Weighted cluster bounds for the Hubbard model on the square lattice with diagonal bonds at n = 2/3

Spin-½ electrons move on an infinite two-dimensional lattice. The bond vectors, in the lattice basis, are of two types:
  α (sides): (1,0), (0,1), with t = 1
  β (diagonals): (1,1), (1,−1), with t = −0.2
Each site has eight bonds.

  H = −Σ_bonds t T_ij + Σ_sites U d_i,

with T_ij = Σ_σ (c†_iσ c_jσ + h.c.), n_i = n_i↑ + n_i↓ and d_i = n_i↑ n_i↓. Here U = 5. There are n = 2/3 electrons per site, and e is the ground-state energy per site. How well do clusters of 2 to 8 sites, and stars, bound e from below?

Bounds are rounded outwards (lower ones down, upper ones up), and levels are rounded down unless marked “about”. Unless stated otherwise, gaps and percentages come from the printed numbers.

Single bonds. Sharing each site's terms equally among its bonds writes H − μ Σ n_i, with μ = −1.6, as a sum of two-site operators h.
  α, 2 per cell: h = −T_12 + 0.625(d_1 + d_2) + 0.2(n_1 + n_2). Its covalent and even ionic singlets form [[0.4, −2], [−2, 1.025]]. With N = 0 to 4 electrons the lowest levels are 0, −0.8, 0.7125 − 0.0625√1049 ≥ −1.3118, 0.225 and 2.05.
  β, 2 per cell: h = 0.2 T_12 + 0.625(d_1 + d_2) + 0.2(n_1 + n_2). Its covalent and even ionic singlets form [[0.4, 0.4], [0.4, 1.025]]. The levels are 0, 0, 0.7125 − 0.0125√1649 ≥ 0.2049, 1.025 and 2.05.
A cell has ⟨Σ n_i⟩ = 2/3, so e ≥ 2 × (−1.3118) + 2 × (0) − 1.6 × 2/3 ≥ −3.6903.

Stars. Give each site its own terms, with μ = 0.5, and half of each of its bonds. Its neighbours then enter through a single orbital 2, with hopping ½√(Σt²).
  Σt² = 4 × 1² + 4 × 0.2², so h = −√1.04 T_12 + 5 d_1 − 0.5 n_1, with lowest levels 0, −1.3, −1.9291, 1.75 − 0.05√2441 ≥ −0.7204 and 4 for N = 0 to 4.
So e ≥ −1.9291 + 0.5 × 2/3 ≥ −1.5958.

Upper bounds come from trial states. Uncorrelated sites, filled at random so as to minimize just the on-site terms, have energy 0. A Hartree–Fock state in a tripled cell (local spins up to 0.31, hardly any net spin, densities that differ by up to 0.24 on equivalent sites) gives e ≤ −0.8764. Separate strips holding 3/4 of the bonds, in matrix-product states of bond dimension 120, give e ≤ −0.9249. A gap is the distance from a lower bound to −0.9249, relative to the energy 0.9249 gained over the uncorrelated sites.

Anderson's clusters. Averaging a ground state over the lattice's symmetries keeps its energy and gives equivalent terms equal means. So if a cluster operator h has the same total coefficient, for each type of term, as one cell of H − μ Σ n_i, then e − (2/3)μ = ⟨h⟩, which is at least the lowest level λ of h over all sectors of particle number and Sᶻ. Each bound has its own best μ, and a cluster's means refer to a mixture of the lowest states of h with the right density. The table gives the lower bound on e when each total is shared equally, and when the shares are optimized. Sites are named by position, so 10 is the site at (1,0).
row | sites | shape | bonds | largest sector | equal weights | optimized | gap | seconds
(a) | 00 01 10 | triangle | 2α 1β | 9 | −1.9462 | −1.7356 | 88% | <0.1
(b) | 00 01 10 11 | complete graph | 4α 2β | 36 | −1.3812 | −1.3812 | 49% | <0.1
(c) | 00 01 02 10 11 | five triangles | 5α 3β | 100 | −1.5128 | −1.3468 | 46% | 0.2
(d) | 00 01 02 10 11 12 | eight triangles | 7α 4β | 400 | −1.3548 | −1.3107 | 42% | 0.2
(e) | 01 02 10 11 12 20 21 | ten triangles | 8α 6β | 1225 | −1.4287 | −1.2649 | 37% | 1
(f) | 00 01 02 10 11 12 21 | ten triangles | 8α 6β | 1225 | −1.3573 | −1.2585 | 36% | 1
(g) | 00 01 02 10 11 12 20 21 | 13 triangles | 10α 7β | 4900 | −1.3324 | −1.2370 | 34% | 10
With equal weights (c), (e) and (f) each lose to some smaller cluster. Optimized, (d) with 6 sites beats every equal-weight row.

Number the sites as listed, from 1. Row (a) has bonds α 12 13, β 23. Its optimized weights, at μ = −1.13, round to
  h = −2(T_12 + T_13)/2 + 0.4 T_23 + 4.17 d_1 + 0.83(d_2 + d_3)/2 + 0.61 n_1 + 0.52(n_2 + n_3)/2.
With 0, 1, 2, … electrons the lowest levels are about 0.00, −0.78, −0.982, −0.977, −0.77, 2.00, 7.26. The proved minimum gives e ≥ −0.9822 − 1.13 × 2/3 ≥ −1.7356.

Row (c) has bonds α 12 14 23 25 45, β 15 24 35. Its optimized weights, at μ = −0.12, round to
  h = −0.52 T_12 − 0.42 T_14 − 0.14 T_23 − 0.47 T_25 − 0.45 T_45 + 0.24 T_15 + 0.2 T_24 − 0.04 T_35 + 1.09 d_1 + 1.67 d_2 + 0.03 d_3 + 1.03 d_4 + 1.18 d_5 + 0.04 n_1 − 0.02 n_2 + 0.04 n_3 + 0.06 n_4.
The levels are about 0.00, −0.71, −1.244, −1.269, −1.265, −1.21, −1.03, −0.29, 0.59, 2.77, 5.24. The proved minimum gives e ≥ −1.2691 − 0.12 × 2/3 = −1.3491. A separate certificate, not shown, has less rounded coefficients, and its own minimum over all particle numbers gives −1.3468.

Row (d) has bonds α 12 14 23 25 36 45 56, β 15 24 26 35. Its optimized weights, at μ = 0, round to
  h = −1.13(T_12 + T_23 + T_45 + T_56)/4 − 0.41(T_14 + T_36)/2 − 0.46 T_25 + 0.4(T_15 + T_24 + T_26 + T_35)/4 + 1.9(d_1 + d_3 + d_4 + d_6)/4 + 3.1(d_2 + d_5)/2 + 0.1(n_1 + n_3 + n_4 + n_6)/4 − 0.1(n_2 + n_5)/2.
The levels are about 0.00, −0.65, −1.09, −1.24, −1.311, −1.282, −1.22, −0.81, −0.24, 0.38, 1.06, 2.84, 5.00. The proved minimum gives e ≥ −1.3115. A separate certificate with less rounded coefficients gives −1.3107.

Row (f) has bonds α 12 14 23 25 36 45 56 57, β 15 24 26 35 47 67. In its certificate, at μ = −0.2, h is the sum over rows of the coefficient times the average of the operators.
operators | equal share | mean at equal shares (uncertified) | optimized coefficient, rounded
T_ij on α bonds, total −2:
  T_12, T_23 | 1/4 | 0.81 | −0.42
  T_14, T_36 | 1/4 | 1.10 | −0.34
  T_25 | 1/8 | 0.80 | −0.47
  T_45, T_56 | 1/4 | 0.62 | −0.6
  T_57 | 1/8 | 0.92 | −0.17
T_ij on β bonds, total 0.4:
  T_15, T_35 | 1/3 | 0.33 | 0.16
  T_24, T_26 | 1/3 | 0.58 | 0.21
  T_47, T_67 | 1/3 | 0.06 | 0.03
d_i, total 5:
  d_1, d_3 | 2/7 | 0.05 | 0.76
  d_2 | 1/7 | 0.04 | 1.17
  d_4, d_6 | 2/7 | 0.04 | 0.92
  d_5 | 1/7 | 0.07 | 2.08
  d_7 | 1/7 | 0.01 | 0.07
n_i, total 0.2:
  n_1, n_3 | 2/7 | 0.71 | 0.07
  n_2 | 1/7 | 0.59 | 0.02
  n_4, n_6 | 2/7 | 0.68 | 0.09
  n_5 | 1/7 | 0.71 | 0
  n_7 | 1/7 | 0.61 | 0.02
The levels are about 0.00, −0.61, −0.96, −1.07, −1.124, −1.126, −1.099, −1.02, −0.86, −0.47, 0.05, 0.63, 1.25, 2.97, 5.40. The proved minimum gives e ≥ −1.1261 − 0.2 × 2/3 ≥ −1.2595. A separate certificate with less rounded coefficients gives −1.2585. Equal weights let ⟨T_24⟩ exceed ⟨T_47⟩ by 0.52, and the optimum brings both to about 0.30.

Reweighting (f) gains 0.0988, or 23% of its gap at equal weights. By the unrounded bounds of separate runs, reweighting only T_ij gives 45% of that gain, only d_i gives 25% and only n_i gives 4%. Reweighting all but T_ij gives 30%, all but d_i gives 57% and all but n_i gives 99%.

The gap 0.3336 of (f) splits among the terms of H by the difference of their uncertified means:
term | coefficient per site | mean in the bound | in the best trial state | part of the gap
T_ij on α bonds | −2 | 0.7804 | 0.5866 | 0.388
T_ij on β bonds | 0.4 | 0.3016 | 0.2030 | −0.039
d_i | 5 | 0.0364 | 0.0334 | −0.015

Result: −1.2370 ≤ e ≤ −0.9249, a gap of 34%. The lower bound comes from row (g), by a separate certificate that is not shown. The best mean-field energy found, −0.8764, is too high by 0.0485 to 0.3606.